Do the singlet and triplet cross? 6 electrons in 5 orbitals of acrylamide with its C3–O bond stretched to 2.00 Å, and a second shape

Acrylamide (C₃H₅NO, SMILES C=CC(N)=O, with its heavy atoms numbered from the left), with its C3–O bond stretched from 1.21 to 2.00 Å. Bond lengths in Å: C3–N 1.36. We keep 6 electrons in 5 localized RHF/6-31G orbitals, and freeze the other 32. Filled in the mean field: 1 = σ(C3–O), 2 = π(C3–N), 3 = p(O). Empty: 4 = π*(C3–N), 5 = σ*(C3–O).
H = Σ h_pq E_pq + ½ Σ (pq|rs) (E_pq E_rs − δ_qr E_ps), where E_pq = a†_p↑ a_q↑ + a†_p↓ a_q↓. It is defined by these rounded integrals, in millihartree, with h_pq = h_qp and (pq|rs) = (qp|rs) = (rs|pq). Any others are small, and are set to zero.
h11 = −2462, h22 = −2026, h33 = −2310, h44 = −1884, h55 = −2279, h15 = 97, h23 = −12, h24 = −84, h34 = 25
(11|11) = 593, (11|22) = 300, (11|33) = 390, (11|44) = 464, (11|55) = 480, (22|22) = 567, (22|33) = 185, (22|44) = 410, (22|55) = 227, (33|33) = 761, (33|44) = 245, (33|55) = 634, (44|44) = 541, (44|55) = 325, (55|55) = 676
(12|12) = 8, (13|13) = 11, (14|14) = 50, (15|15) = 135, (24|24) = 90, (25|25) = 2, (34|34) = 10, (35|35) = 32, (45|45) = 15
(11|15) = 80, (11|23) = 7, (11|24) = 75, (11|34) = 8, (22|15) = 59, (22|23) = −5, (22|24) = −99, (22|34) = 19, (33|15) = −153, (33|23) = −6, (33|24) = 26, (33|34) = −62, (44|15) = 114, (44|23) = 6, (44|24) = 53, (44|34) = 26, (55|15) = −112, (55|23) = −2, (55|24) = 43, (55|34) = −39
(12|13) = 4, (12|14) = 19, (12|25) = 4, (12|45) = 10, (13|14) = 10, (13|25) = 2, (13|35) = −16, (13|45) = 6, (14|25) = 9, (14|35) = 2, (14|45) = 26, (15|23) = 6, (15|24) = 25, (15|34) = 30, (23|24) = 6, (23|34) = 2, (24|34) = 3, (25|45) = 5, (35|45) = −3

H′ is for the same electrons at another shape. Acrylamide (C₃H₅NO, SMILES C=CC(N)=O, with its heavy atoms numbered from the left), with its C3–O bond stretched from 1.21 to 2.35 Å. Bond lengths in Å: C3–N 1.36. The orbitals are named as before.
H′ has the same form, plus the constant −341 for the change in the energy of the nuclei and frozen electrons:
h11 = −2265, h22 = −1989, h33 = −2187, h44 = −1824, h55 = −2200, h15 = 52, h23 = −5, h24 = −74, h34 = 7
(11|11) = 598, (11|22) = 307, (11|33) = 309, (11|44) = 478, (11|55) = 374, (22|22) = 567, (22|33) = 165, (22|44) = 410, (22|55) = 192, (33|33) = 786, (33|44) = 207, (33|55) = 672, (44|44) = 546, (44|55) = 258, (55|55) = 716
(12|12) = 8, (13|13) = 5, (14|14) = 56, (15|15) = 85, (24|24) = 89, (34|34) = 2, (35|35) = 36, (45|45) = 8
(11|15) = 94, (11|23) = 3, (11|24) = 77, (11|34) = 7, (22|15) = 51, (22|23) = −2, (22|24) = −99, (22|34) = 8, (33|15) = −128, (33|23) = −3, (33|24) = 20, (33|34) = −29, (44|15) = 99, (44|23) = 2, (44|24) = 53, (44|34) = 11, (55|15) = −116, (55|23) = −2, (55|24) = 30, (55|34) = −21
(12|13) = 2, (12|14) = 20, (12|25) = 3, (12|45) = 7, (13|14) = 5, (13|35) = −11, (13|45) = 2, (14|25) = 7, (14|45) = 20, (15|23) = 2, (15|24) = 21, (15|34) = 10, (23|24) = 2, (25|45) = 2, (35|45) = −2

Do the lowest singlet and triplet levels change places between the two shapes? Prove the answer. Only the symmetries named below are compared. The answer is for these Hamiltonians, not the real molecule. The exact low levels and their states were computed first, by diagonalization. No proof relies on them, but they were used to pose the problem, and help to choose the symmetry, where to start and which bounds to try or keep. A ket such as |22u0d⟩ is the normalized, spin-adapted configuration with those occupations n1, n2, …, where u and d are single electrons that raise and lower the running spin by ½ (Condon–Shortley phases, creators in orbital order). Numbers are shown rounded, so 0.00 need not be exactly zero, and bounds are rounded outwards. Any number whose inputs aren't all shown comes from unrounded values, and a list of the lowest or largest may stop within a tie.

Setting up
¹E₁ ≤ ¹E₂ ≤ … are the levels of H on the 50 singlet configurations of 6 electrons.
Measure energies from ⟨22200|H|22200⟩ = 2h11 + 2h22 + 2h33 + (11|11) + (22|22) + (33|33) + 4(11|22) + 4(11|33) + 4(22|33) − 2(12|12) − 2(13|13) = −2·2462 − 2·2026 − 2·2310 + 593 + 567 + 761 + 4·300 + 4·390 + 4·185 − 2·8 − 2·11 = −8213. The mean field of |22200⟩, F_pq = h_pq + Σ_r n_r [(pq|rr) − ½(pr|rq)], has F11 = −508, F22 = −497, F33 = −410, F44 = 204, F55 = 234 and F23 = −13, with the rest at most 2 in size.
The lowest diagonal energies:
  |22200⟩ at 0
  ⟨22u0d|H|22u0d⟩ = F55 − F33 − (33|55) + 2(35|35) = 234 + 410 − 634 + 2·32 = 74 (p(O) → σ*)
  |22002⟩ at 253, |u22d0⟩ at 348
Every term of H conserves the parity of n1 + n5. ³E₁ ≤ ³E₂ ≤ … are the levels of H on the 24 triplet configurations of 6 electrons with n1 + n5 odd.
The lowest diagonal energies:
  ⟨22u0u|H|22u0u⟩ = F55 − F33 − (33|55) = 234 + 410 − 634 = 10
  |u22u0⟩ at 248, |u2u02⟩ at 380
Every term of H′ conserves the parity of n1 + n5. ¹E′₁ ≤ ¹E′₂ ≤ … are the levels of H′ on the 28 singlet configurations of 6 electrons with n1 + n5 even. In the working for a level of H′, every H and integral refers to H′. The mean field of |22200⟩ in H′ has F11 = −448, F22 = −486, F33 = −458, F44 = 219 and F55 = 155, with the rest at most 6 in size.
The lowest diagonal energies:
  |22200⟩ at 39
  ⟨22002|H′|22002⟩ = 39 + 2F55 − 2F33 + (33|33) + (55|55) − 4(33|55) + 2(35|35) = 39 + 2·155 + 2·458 + 786 + 716 − 4·672 + 2·36 = 151 (p(O)² → σ*²)
  |u2dud⟩ at 257.5, |u2udd⟩ at 410.5
³E′₁ ≤ ³E′₂ ≤ … are the levels of H′ on the 24 triplet configurations of 6 electrons with n1 + n5 odd.
The lowest diagonal energies:
  ⟨22u0u|H′|22u0u⟩ = 39 + F55 − F33 − (33|55) = 39 + 155 + 458 − 672 = −20 (p(O) → σ*)
  |u22u0⟩ at 228, |u2u02⟩ at 304, |2uuud⟩ at 350, |2uduu⟩ at 354.5

Second-order estimates
A configuration with coupling r that lies Δ higher should lower a state by the gain √(Δ²/4 + r²) − Δ/2 ≈ r²/Δ. Summed gains steer the work but prove nothing:
  ¹E₁ from |22200⟩: 0 − 16 for |02202⟩ (r = 135, Δ = 1103) − 7.7 for |20220⟩ (r = 90, Δ = 1050) − 17 for the rest = −41
  ³E₁ from |22u0u⟩: 10 − 7.2 for |20u2u⟩ (r = 90, Δ = 1123) − 2.8 for |02u2u⟩ (r = 50, Δ = 901) − 8.3 for the rest = −8
  ¹E′₁ from |22200⟩: 39 − 11 for |22002⟩ (r = 36, Δ = 112) − 7.4 for |20220⟩ (r = 89, Δ = 1061) − 14 for the rest = 7
  ³E′₁ from |22u0u⟩: −20 − 7.1 for |20u2u⟩ (r = 89, Δ = 1103) − 4.3 for |02u2u⟩ (r = 56, Δ = 724) − 2.6 for the rest = −34

So try to prove ³E₁ − ¹E₁ > 0, which takes a lower bound on ³E₁ and an upper bound on ¹E₁.

A trial state for ¹E₁
Let ψ be the normalized lowest state in a trial space of selected configurations, with the mean μ (an upper bound), the residual r = (H − μ)ψ and the variance σ² = |r|². Select |22200⟩. Then μ = 0.0 and σ² = 35300. Each addition cancels its share of σ², but brings new residuals.
Candidates to add:
  |22002⟩: r = 32, Δ = 253, gain 4.0, share 3%
  |20220⟩ (π² → π*²): r = 90, Δ = 1050, gain 7.7, share 23%
  |u2udd⟩: r = 48.5, Δ = 562.5, gain 4.15, share 7%
  |u2dud⟩: r = −32, Δ = 387.5, gain 2.6, share 3%
  |02220⟩: r = 50, Δ = 802, gain 3.1, share 7%
  |02202⟩ (σ² → σ*²): r = 135, Δ = 1103, gain 16, share 52%
This step's goal is to bring the upper bound on ¹E₁ below −29.4. Steps of fewer configurations were tried first, but the best of each size falls short of that. Add all but |u2dud⟩ and |02220⟩, the best four of these for μ. Then μ = −30.0 and σ² = 6930. Choosing by share gives μ = −29.4, σ² = 5520.

A lower bound on ³E₁
The bootstrap bounds an operator from below by writing it, at fixed electron number and spin, as a constant plus spin-summed squares |O|² = O†O of combinations of aa, a†a† or a†a (the P, Q and G conditions). Its certificates are checked exactly but not printed. The bootstrap of H itself gives ³E₁ ≥ −21. Below, P†_pq creates a normalized singlet pair. In |22u0u⟩ the squares add up to 31, with 13 from densities, 0.4 from spin densities, 10 from hole pairs and the rest from electron pairs. That includes 9.0 from 145|E_15 − 0.7(n3 − 1) + 0.6n4 − 0.5(n5 − 1) + 0.14E_51 + 0.13 + …|² and 8.1 from 361|P†_22 + 0.4P†_11 − 0.2P†_24 + 0.2P†_55 + 0.15P†_44 + …|².

Hence ³E₁ − ¹E₁ ≥ −21 + 30 = 9, which is above 0. At the first shape the singlet is lower.

So try to prove ³E′₁ − ¹E′₁ < 0, which takes an upper bound on ³E′₁ and a lower bound on ¹E′₁.

A trial state for ³E′₁
Select |22u0u⟩. Then μ = −20.0 and σ² = 12700.

A lower bound on ¹E′₁
The bootstrap of H′ itself gives ¹E′₁ ≥ −11. In |22200⟩ the squares add up to 50, with 15 from densities, 3 from spin densities, 27 from hole pairs and the rest from electron pairs. That includes 18 from 166|P†_11 + 0.6P†_33 + 0.4P†_22 + 0.3P†_55 + …|² and 11 from 100|E_15 − 0.9(n3 − 2) − 0.9n5 + 0.8n4 + 0.2E_51 + 0.2 + …|².

Hence ³E′₁ − ¹E′₁ ≤ −20 + 11 = −9, which is below 0. At the second shape the triplet is lower. So they change places.